Temple's bound for Be₂He₃H₃¹⁶⁺ as a piece of the triangular lattice

Nuclei 1–8, of charges 1, 4, 2, 1, 2, 4, 2, 1, are fixed in the xy plane at (0,2), (2,0), (2,2), (3,1), (3,3), (4,0), (4,2) and (6,2), with x in units of 0.3 and y in units of 0.3√3. An electron in ℝ³, at distances r₁, …, r₈ from them, has H = −½Δ − 1/r₁ − 4/r₂ − 2/r₃ − 1/r₄ − 2/r₅ − 4/r₆ − 2/r₇ − 1/r₈ in atomic units. We enclose its ground energy E from a trial function's mean ⟨H⟩ and variance σ².

Bounds are rounded outwards (lower ones down, upper ones up), and gaps come from the printed numbers. Each basis's ⟨H⟩ and Eckart's numerator are rounded up, and ρ and Eckart's denominator down.

The point group C₂v makes the sites within {1,8}, {2,6} and {3,7} equivalent. The distances, which the sums use unrounded, are
site | to 1 | to 2 | to 3 | to 4 | to 5 | to 6 | to 7 | to 8 | others' charge/distance, summed | ⟨H⟩ in its 1s orbital
1 | 0 | 1.2 | 0.6 | 1.04 | 1.04 | 1.59 | 1.2 | 1.8 | 14.3 | −11.1
2 | 1.2 | 0 | 1.04 | 0.6 | 1.59 | 0.6 | 1.2 | 1.59 | 14.6 | −22.4
3 | 0.6 | 1.04 | 0 | 0.6 | 0.6 | 1.2 | 0.6 | 1.2 | 18.0 | −17.7
4 | 1.04 | 0.6 | 0.6 | 0 | 1.04 | 0.6 | 0.6 | 1.04 | 23.8 | −13.7
5 | 1.04 | 1.59 | 0.6 | 1.04 | 0 | 1.59 | 0.6 | 1.04 | 14.6 | −15.1

The ground state has no node, so the group leaves it unchanged, and all trial functions below are invariant too. If ρ is at most the next level of that symmetry, then ⟨(H−E)(H−ρ)⟩ ≥ 0, so E ≥ ⟨H⟩ − σ²/(ρ − ⟨H⟩) once ⟨H⟩ < ρ. Birman–Schwinger with N Sturmian shells on each of the 8 sites and a bounded tail certifies these floors under the first three such levels:
N | lowest | second | third | time
2 | −36.0 | −26.9 | −24.3 | 30 ms
4 | −26.9 | −20.7 | −16.6 | 30 ms
6 | −25.3 | −20.2 | −15.5 | 80 ms
8 | −25.0 | −20.1 | −15.3 | 0.2 s
12 | −24.78 | −20.02 | −15.17 | 2.8 s
So take ρ = −20.1.

As a first trial function u, add up
e^(−2rᵢ²) + 10e^(−15rᵢ²) for i = 2,6;
−e^(−2rᵢ²) + e^(−15rᵢ²) for i = 3,7;
4e^(−2r₄²) + 2e^(−15r₄²);
e^(−2r₅²).
With T = −½Δ and V = T − H, normalized u has ⟨T⟩ = 6.77, ⟨V⟩ = 30.55, ‖Tu‖² = 171.3, 2⟨Tu,Vu⟩ = 637.6 and ⟨V²⟩ = 1124.1. So ⟨H⟩ is in [−23.78, −23.77] and σ² = ‖Hu‖² − ⟨H⟩² ≈ 171.3 − 637.6 + 1124.1 − 565.3, from unrounded integrals, is at most 92.5, which gives E ≥ −23.78 − 92.5/3.67 ≥ −49.0.

Now give each site Gaussians with exponents 0.4×2.5ʲ, j = 0–31 for s, 1–10 for p, 1–6 for d and 2–4 for f, and keep their combinations of that symmetry; the interval integrals take 28 s. Temple uses the Ritz vector, and Lehmann's bound is Temple's maximized over the basis, which grows in j or in angular momentum, whichever gives the smaller σ². The split is the percentage of σ² within 0.03 of a site, from 0.03 to 0.3, and beyond 0.3 (uncertified).
basis | size | ⟨H⟩ | σ² ≤ | split | Temple | Lehmann | its gap/(−E)
s, j≤3 | 20 | −23.84 | 74.0 | 38/52/10 | −43.7 | −35.3 | 46%
s, j≤6 | 35 | −24.47 | 52.0 | 79/17/4 | −36.4 | −30.4 | 24%
s, j≤10 | 55 | −24.49 | 14.9 | 63/21/16 | −27.9 | −26.7 | 8.9%
s, j≤15 | 80 | −24.49 | 6.52 | 17/47/36 | −26.0 | −25.7 | 4.9%
sp, j≤15 | 160 | −24.704 | 1.32 | 74/17/9 | −25.00 | −24.94 | 0.96%
sp, j≤20 | 185 | −24.7045 | 0.448 | 23/49/28 | −24.802 | −24.787 | 0.33%
spd, j≤20 | 263 | −24.7096 | 0.118 | 83/11/6 | −24.736 | −24.734 | 0.099%
spd, j≤25 | 288 | −24.70966 | 0.0315 | 37/40/23 | −24.7165 | −24.7152 | 0.022%
spdf, j≤25 | 336 | −24.70979 | 0.0132 | 80/12/8 | −24.7127 | −24.7124 | 0.011%
spdf, j≤31 | 366 | −24.709797 | 0.00390 | 31/41/28 | −24.71065 | −24.71037 | 0.0023%
In the last row Temple's bound is 0.00390/4.61 ≈ 0.00085 under ⟨H⟩, and beats the Sturmian floor −24.78.

Raising the top exponent from 3.6×10⁷ to 3.6×10⁹ divides σ² by 3.7 and lifts Temple's bound by 0.020, while the unrounded ⟨H⟩ moves by less than 10⁻⁹. A missing cusp costs variance in proportion to (charge × ψ)² at the site. The best ψ has |ψ| = 0.034 at {1,8}, |ψ| = 3.2 at {2,6}, |ψ| = 0.27 at {3,7}, |ψ| = 1.0 at {4} and |ψ| = 0.060 at {5}, which, counting every site, predicts shares of <1%, 100%, <1%, <1% and <1%; within 0.03 of the sites, the row spd, j≤20 has <1%, 99%, <1%, <1% and <1%. In the row s, j≤6, Lehmann's vector cuts Temple's error, measured from −24.709797, 2.1-fold although only 47% of it is the wanted state; 52% is the last row's second Ritz state, at −20.0.

Leaving out some of the 366 functions moves the two unrounded bounds as follows:
left out | ⟨H⟩ rises by | Lehmann falls by
j>10 | 9.0×10⁻⁵ | 1.1
exponents up to 1 | 3.6×10⁻⁵ | 0.00017
p | 0.0076 | 0.14
d | 0.0029 | 0.036
f | 0.00013 | 0.0029
those on {1,8} | 1.1×10⁻⁵ | 0.00029
those on {2,6} | 0.83 | 1.1
those on {3,7} | 0.0021 | 0.0029
those on {4} | 0.0045 | 0.062
those on {5} | 5.1×10⁻⁵ | 0.00037

The second level's floor from N = 2, −26.9, is under E itself and can't serve as ρ. With ρ = −20.7 from N = 4, Temple's last gap would be 0.00097 in place of 0.00085. Lehmann's method with two levels under ρ = −15.2 gives E ≥ −24.71007. Its floor for the second level of this symmetry, with the second Ritz value, puts that level in [−19.99782, −19.99765], which is [4.71197, 4.71242] above E. By Eckart's inequality, at most (⟨H⟩ − E)/(ρ − E) ≤ 0.00028/4.61 ≤ 6.1×10⁻⁵ of the last Ritz vector's squared norm lies outside the true state. Altogether −24.71007 ≤ E ≤ −24.709797.